Sums of squares for a spin-½ chain with XZX and ZZ terms

Each site n ∈ ℤ has a spin ½, with Pauli matrices Xₙ, Yₙ, Zₙ, and

H = Σₙ [−XₙZₙ₊₁Xₙ₊₂ − 0.5 ZₙZₙ₊₁].

Bound the ground-state energy per site, e, by writing H as a constant plus squares.

Bounds are rounded outwards (lower ones down, upper ones up), but values after ≈ are rounded to the nearest. Gaps come from the printed numbers, unless stated otherwise.

Term by term, e ≥ −1.5. Anticommuting terms do better: (−X₁Z₂X₃ − 0.5Z₁Z₂)² = 1.25, so e ≥ −√1.25 ≥ −1.119.

A square A†A has a nonnegative mean, and a Pauli string's lies in [−1, 1]. Write ≃ for equality once summed over translates.
A = 8 − 2Z₁Z₂ − 2Z₃Z₄ − 7X₁Z₂X₃ has A†A = 121 − 32Z₁Z₂ − 32Z₃Z₄ − 112X₁Z₂X₃ + 8Z₁Z₂Z₃Z₄ ≃ 121 − 64Z₁Z₂ − 112X₁Z₂X₃ + 8Z₁Z₂Z₃Z₄.
B = 2 − 8Z₂Z₃ + 2Z₄Z₅ + 7iX₁Y₃ has B†B = 121 − 32Z₂Z₃ + 8Z₄Z₅ − 112X₁Z₂X₃ − 32Z₂Z₃Z₄Z₅ ≃ 121 − 24Z₁Z₂ − 112X₁Z₂X₃ − 32Z₁Z₂Z₃Z₄.
The summand of H is then ≃ (1/140) A†A + (1/560) B†B − 121/112, so e ≥ −121/112 ≈ −1.0804.

A better choice:
C = 1 + Z₁Z₂ − 8Z₂Z₃ + 2Z₄Z₅ + 8iX₁Y₃ − iY₁X₃ has C†C = 135 + 2Z₁Z₂ − 16Z₂Z₃ + 4Z₄Z₅ − 32Z₁Z₃ − 130X₁Z₂X₃ − 32Y₁Z₂Y₃ − 32Z₂Z₃Z₄Z₅ + 4Z₁Z₂Z₄Z₅ ≃ 135 − 10Z₁Z₂ − 32Z₁Z₃ − 130X₁Z₂X₃ − 32Y₁Z₂Y₃ − 32Z₁Z₂Z₃Z₄ + 4Z₁Z₂Z₄Z₅.
D = 5 − Z₂Z₃ + iY₁X₃ − 3Z₁Z₃ + 4X₁Z₂X₃ − 9X₃Z₄X₅ has D†D = 133 − 2Z₁Z₂ − 10Z₂Z₃ − 30Z₁Z₃ + 40X₁Z₂X₃ + 26Y₁Z₂Y₃ − 90X₃Z₄X₅ − 72X₁Z₂Z₄X₅ ≃ 133 − 12Z₁Z₂ − 30Z₁Z₃ − 50X₁Z₂X₃ + 26Y₁Z₂Y₃ − 72X₁Z₂Z₄X₅.
E = 1 − 9Z₁Z₂ + 3Z₄Z₅ + 8iY₁X₃ + X₃Z₄X₅ has E†E = 156 − 18Z₁Z₂ + 6Z₄Z₅ − 144X₁Z₂X₃ + 2X₃Z₄X₅ − 54Z₁Z₂Z₄Z₅ − 18Z₁Z₂X₃Z₄X₅ ≃ 156 − 12Z₁Z₂ − 142X₁Z₂X₃ − 54Z₁Z₂Z₄Z₅ − 18Z₁Z₂X₃Z₄X₅.
F = 6 − Z₂Z₃ − Z₃Z₄ − 4X₁Z₂X₃ + X₂Z₃X₄ − 3X₃Z₄X₅ has F†F = 64 − 12Z₂Z₃ − 12Z₃Z₄ + 2Z₂Z₄ − 48X₁Z₂X₃ + 12X₂Z₃X₄ − 36X₃Z₄X₅ − 8X₁Y₂Y₃X₄ − 6X₂Y₃Y₄X₅ + 24X₁Z₂Z₄X₅ ≃ 64 − 24Z₁Z₂ + 2Z₁Z₃ − 72X₁Z₂X₃ − 14X₁Y₂Y₃X₄ + 24X₁Z₂Z₄X₅.
G = 11 − Z₁Z₂ − 2Z₂Z₃ − 2Z₃Z₄ − 2Z₄Z₅ − 9X₂Z₃X₄ − X₃Z₄X₅ has G†G = 216 − 22Z₁Z₂ − 44Z₂Z₃ − 44Z₃Z₄ − 44Z₄Z₅ + 4Z₁Z₃ + 8Z₂Z₄ + 8Z₃Z₅ − 198X₂Z₃X₄ − 22X₃Z₄X₅ + 4Z₁Z₂Z₃Z₄ + 18X₂Y₃Y₄X₅ + 8Z₂Z₃Z₄Z₅ + 4Z₁Z₂Z₄Z₅ + 2Z₁Z₂X₃Z₄X₅ ≃ 216 − 154Z₁Z₂ + 20Z₁Z₃ − 220X₁Z₂X₃ + 18X₁Y₂Y₃X₄ + 12Z₁Z₂Z₃Z₄ + 4Z₁Z₂Z₄Z₅ + 2Z₁Z₂X₃Z₄X₅.
The summand of H is then ≃ 0.0008 C†C + 0.001 D†D + 0.00025 E†E + 0.0032 F†F + 0.00259 G†G − 1.04424 − 0.00134 Z₁Z₂ − 0.0026 Z₁Z₃ − 0.0103 X₁Z₂X₃ − 0.0004 Y₁Z₂Y₃ − 0.00182 X₁Y₂Y₃X₄ − 0.00548 Z₁Z₂Z₃Z₄ − 0.0048 X₁Z₂Z₄X₅ − 0.00006 Z₁Z₂Z₄Z₅ − 0.00068 Z₁Z₂X₃Z₄X₅, so e ≥ −1.07172, after subtracting the sizes of the leftover strings.

Matrix-product states of bond dimension χ give e ≤ −0.99999 (χ = 2), −1.0320 (χ = 4) and −1.0322 (χ = 8 to 32). From its unrounded means, the best has ⟨C†C⟩ = 6.8, ⟨D†D⟩ = 11.8, ⟨E†E⟩ = 14, ⟨F†F⟩ = 0.77 and ⟨G†G⟩ = 2.2. With their weights these contribute 0.0054 + 0.0118 + 0.0035 + 0.0025 + 0.0057 = 0.0289 to its excess of about 0.0395 over −1.07172, and the leftover strings the rest. The best product state found has −0.6250, which puts the correlation energy at about 0.4072. Gaps to −1.0322 below are fractions of that.

A semidefinite program finds the best squares built from all strings, of limited length, in a window of sites, with leftover terms of H bounded by their size:

most factors | most sites spanned | window | strings | e ≥ | gap | time
1 | 1 | 4 | 13 | −1.5 | 115% | 0.01 s
1 | 1 | 12 | 37 | −1.5 | 115% | 0.01 s
2 | 2 | 4 | 40 | −1.119 | 21% | 0.01 s
2 | 2 | 10 | 112 | −1.055 | 5.6% | 0.04 s
2 | 3 | 6 | 100 | −1.047 | 3.6% | 0.04 s
3 | 3 | 4 | 112 | −1.119 | 21% | 0.03 s
3 | 3 | 6 | 208 | −1.0383 | 1.5% | 0.1 s
2 | 3 | 10 | 184 | −1.043 | 2.7% | 0.09 s
3 | 3 | 8 | 304 | −1.0353 | 0.76% | 0.3 s
3 | 3 | 12 | 496 | −1.0334 | 0.29% | 1 s
3 | 4 | 6 | 397 | −1.0371 | 1.2% | 0.2 s
4 | 4 | 6 | 640 | −1.0371 | 1.2% | 1 s
4 | 4 | 8 | 1024 | −1.0349 | 0.66% | 9 s

So −1.0334 ≤ e ≤ −1.0322. The lower bound comes from the row (3, 3, 12), by a separate certificate that is not printed. The row (3, 3, 8) falls from −1.0353 to −1.0358 when the squares may not use XₙXₙ₊₁ anywhere, −1.0354 without XₙYₙ₊₁, −1.0354 without YₙXₙ₊₁, −1.0354 without XₙYₙ₊₁Xₙ₊₂ and −1.0354 without Xₙ. Dropping the identity, ZₙXₙ₊₁ or XₙZₙ₊₁ alone widens its unrounded gap by under 3%. Other strings, which it uses no more than these, were not tested.

uncertified mean | best row's optimum | trial state
XₙZₙ₊₁Xₙ₊₂ | 0.961 | 0.966
ZₙZₙ₊₁ | 0.144 | 0.134
ZₙZₙ₊₂ | 0.067 | 0.043
YₙZₙ₊₁Yₙ₊₂ | −0.045 | −0.025
XₙYₙ₊₁Yₙ₊₂Xₙ₊₃ | 0.976 | 0.981
ZₙZₙ₊₁Zₙ₊₂Zₙ₊₃ | 0.042 | 0.027
XₙZₙ₊₁Zₙ₊₃Xₙ₊₄ | 0.958 | 0.964
ZₙZₙ₊₁Zₙ₊₃Zₙ₊₄ | 0.052 | 0.021
ZₙZₙ₊₁Xₙ₊₂Zₙ₊₃Xₙ₊₄ | 0.132 | 0.124